Exactly solvable pieces for the spin-1/2 Heisenberg model on the bilayer martini lattice, J = (1, 1, 1, 1)

Spins 1/2 sit on the infinite bilayer martini lattice. Its 2D cell has eight sites (A1 to A6, B1, B2), and B1(0,−1) is B1 shifted by (0,−1) cells. Each cell's 16 bonds form four symmetry classes:
class 1, J₁ = 1: A1–A2, A1–A4, A2–A4, A3–A5, A3–A6, A5–A6 (in a layer, making triangles)
class 2, J₂ = 1: A1–B1(0,−1), A2–B1(−1,0), A3–B2(−1,0), A4–B1, A5–B2, A6–B2(0,−1) (in a layer, making three-arm stars)
class 3, J₃ = 1: A1–A6, A2–A3, A4–A5 (rungs, making dimers)
class 4, J₄ = 1: B1–B2 (rungs, making dimers)
H = Σ J Sᵢ·Sⱼ counts each bond once, with ħ = 1. Bound the ground-state energy per site, e.

Decimal bounds are rounded outwards (lower ones down, upper ones up). Gaps and percentages come from the printed numbers.

Let cₖ be the mean of ⟨S·S⟩ over class k. The classes have 3/4, 3/4, 3/8 and 1/8 bonds per site, so e = (3/4)c₁ + (3/4)c₂ + (3/8)c₃ + (1/8)c₄. An operator inequality on a small piece, averaged over its symmetry copies, constrains c₁, c₂, c₃ and c₄ in any state. Minimizing e under such constraints gives a lower bound. A piece's sites are numbered as listed, and a sum of spins shares its letter with its quantum number.

Single bonds allow −3/4 ≤ c₁, c₂, c₃, c₄ ≤ 1/4, so e ≥ −3/2, with the optimum c = (−3/4, −3/4, −3/4, −3/4).

Stars.
(a) On the four-arm star {A1, A2, A4, A6, B1(0,−1)}, K = S₂+S₃+S₄+S₅ and T = S₁+K give S₁·K = (1/2)T(T+1) − (1/2)K(K+1) − 3/8, with minimum −3/2 at (K, T) = (2, 3/2) (next −1 at (1, 1/2), then 0 at (0, 1/2)). Its bonds 1–2, 1–3 (class 1), 1–5 (class 2) and 1–4 (class 3) give 2c₁ + c₂ + c₃ ≥ −3/2, which the last optimum's −3 violates.
(b) The four-arm star {B1, A4, B2, A1(0,1), A2(1,0)} has the levels of (a). Its bonds 1–2, 1–4, 1–5 (class 2) and 1–3 (class 4) give 3c₂ + c₄ ≥ −3/2, which the last optimum's −3 violates.
By (a) and (b), e = (3/8)(2c₁ + c₂ + c₃) + (1/8)(3c₂ + c₄) ≥ −9/16 − 3/16 = −3/4, now at c = (−1/4, −1/4, −3/4, −3/4).

Simplices.
(c) On the triangle {A1, A2, A4}, T = S₁+S₂+S₃ gives S₁·S₂ + S₁·S₃ + S₂·S₃ = (1/2)T(T+1) − 9/8, with minimum −3/4 at T = 1/2 (next 3/4 at 3/2). Its three bonds of class 1 give 3c₁ ≥ −3/4, which the last optimum's −3/4 just meets.
They gain nothing, as c = (−1/4, −1/4, −3/4, −3/4) still satisfies the one inequality kept for these pieces.

Complete multipartite pieces gain nothing, as c = (−1/4, −1/4, −3/4, −3/4) still satisfies both inequalities kept for these pieces: 2c₁ + 2c₃ ≥ −2, from equal weights on the square {A1, A3, A2, A6} (opposite corners first); and 2c₂ + c₃ + c₄ ≥ −2, from equal weights on the square {A1, B2(0,−1), A6, B1(0,−1)} (opposite corners first).

Pieces with weighted inner bonds.
(d) On the 5-site piece {A1, A6, B1(0,−1), A2, A4}, K = S₄+S₅, L = S₂+S₃+K and T = S₁+L give 2S₁·L + S₄·S₅ = T(T+1) − L(L+1) + (1/2)K(K+1) − 3/2, with minimum −11/4 at (K, L, T) = (0, 1, 1/2) and (1, 2, 3/2) (next −7/4 at (1, 1, 1/2)). Its bonds 1–4, 1–5, 4–5 (class 1), 1–3 (class 2) and 1–2 (class 3), counted with their weights, give 5c₁ + 2c₂ + 2c₃ ≥ −11/4, which the last optimum's −13/4 violates.
The new optimum also rests on a piece of an earlier kind.
(e) On the two-arm star {A1, A6, B1(0,−1)}, K = S₂+S₃ and T = S₁+K give S₁·K = (1/2)T(T+1) − (1/2)K(K+1) − 3/8, with minimum −1 at (K, T) = (1, 1/2) (next 0 at (0, 1/2), then 1/2 at (1, 3/2)). Its bonds 1–3 (class 2) and 1–2 (class 3) give c₂ + c₃ ≥ −1, which the last optimum's −1 just meets.
By (e), (b) and (d), e = (3/40)(c₂ + c₃) + (1/8)(3c₂ + c₄) + (3/20)(5c₁ + 2c₂ + 2c₃) ≥ −3/40 − 3/16 − 33/80 = −27/40, now at c = (−3/20, −1/4, −3/4, −3/4).

Trial states give upper bounds.
Point the spins in a plane, with A1 at 0°, A2 at 120°, A3 at 300°, A4 at 240°, A5 at 60°, A6 at 180°, B1 at 60°, B2 at 240°, and turn them by 120° and 240° per cell along the two axes. Then c₁ = (1/4)cos 120°, c₂ = (1/4)cos 180°, c₃ = (1/4)cos 180° and c₄ = (1/4)cos 180°, so e ≤ −13/32 = −0.40625.
Put A2, A5, A6 and B1 down and A1, A3, A4 and B2 up, reversing with each step along the first axis. Then 4 of 6, 6 of 6, 3 of 3 and 1 of 1 bonds are antiparallel, so c = (−1/12, −1/4, −1/4, −1/4) and e ≤ −3/8 = −0.375.
On each antiparallel bond, with i up and j down, now apply exp(−2iθ SˣᵢSʸⱼ), and write s = sin θ, u = cos θ. These gates commute, and a partner of spin S shortens a site's mean spin by u^(2S). Summing 2S over a site's partners gives m = 3 (A1, A4, A5, A6) and 4 (A2, A3, B1, B2). With g = uᵐ⁻¹, a gated bond's ⟨S·S⟩ is multiplied by gᵢgⱼ + s(gᵢ + gⱼ), and any other's by u^(2S) for each partner that its ends don't share:
  c₁ = (1/12)u⁴ − (1/6)u⁵ − (1/6)su² − (1/6)su³
  c₂ = −(1/6)u⁵ − (1/12)u⁶ − (1/6)su² − (1/3)su³
  c₃ = −(1/6)u⁴ − (1/12)u⁶ − (1/3)su² − (1/6)su³
  c₄ = −(1/4)u⁶ − (1/2)su³
At s = 0.32, c ≈ (−0.1533, −0.3261, −0.3356, −0.3169) and e ≤ −0.5250.
Or isolate the squares {A1, A3, A2, A6} and {A4, B2, A5, B1}, repeated in every cell. Rotation-averaged ground states make all other bonds vanish. On {A1, A3, A2, A6}, K = S₁+S₂, L = S₃+S₄ and T = K+L give K·L = (1/2)T(T+1) − (1/2)L(L+1) − (1/2)K(K+1), with minimum −2 at (K, L, T) = (1, 1, 0). So e ≤ (−2 × 2)/8 = −1/2 = −0.5.

Each row keeps the pieces above it, except in the last column. Gaps run from the exact fractions above to the −0.5250 of the gated state, relative to its magnitude.
pieces added | inequalities kept for these pieces (the strongest for each left side) | e ≥ | gap | e ≥ from these and single bonds
single bonds | 8 | −1.5000 | 186% | −1.5000
stars | 12 | −0.7500 | 43% | −0.7500
simplices | 1 | −0.7500 | 43% | −1.1250
complete multipartite pieces | 2 | −0.7500 | 43% | −1.2500
pieces with weighted inner bonds | 7 | −0.6750 | 29% | −0.9000
The last column also rests on:
  for simplices, e = (3/4)c₂ + (3/8)c₃ + (1/8)c₄ + (1/4)(3c₁) ≥ −9/16 − 9/32 − 3/32 − 3/16 = −9/8
  for complete multipartite pieces, e = (1/2)c₁ + (1/2)c₂ + (1/8)(2c₁ + 2c₃) + (1/8)(2c₂ + c₃ + c₄) ≥ −3/8 − 3/8 − 1/4 − 1/4 = −5/4
  for pieces with weighted inner bonds, e = (9/20)c₂ + (3/40)c₃ + (1/8)c₄ + (3/20)(5c₁ + 2c₂ + 2c₃) ≥ −27/80 − 9/160 − 3/32 − 33/80 = −9/10
Of the inequalities kept in all rows together, 15 aren't printed above, as no bound in the table needs them.

So −0.6750 ≤ e ≤ −0.5250. The gated state leaves slack 0.3383 in (e), 0.2048 in (b) and 0.6601 in (d). Multiplied by 3/40, 1/8 and 3/20, that is 17%, 17% and 66% of the gap of 0.1500. With e ≤ −0.5250, single bonds and the lettered inequalities force −0.250 ≤ c₁ ≤ 0.050; −0.584 ≤ c₂ ≤ 0.050; c₃ ≤ 0.184.

Varying J₄ alone also uses:
  3c₂ ≥ −5/4, from equal weights on the three-arm star {B1, A4, A1(0,1), A2(1,0)}
The bound is then a broken line:
J₄ | optimal c | e ≥
0 to 1 | (−3/20, −5/12, −7/12, −1/4) | −103/160 − (1/32)J₄
1 to 2 | (−3/20, −1/4, −3/4, −3/4) | −93/160 − (3/32)J₄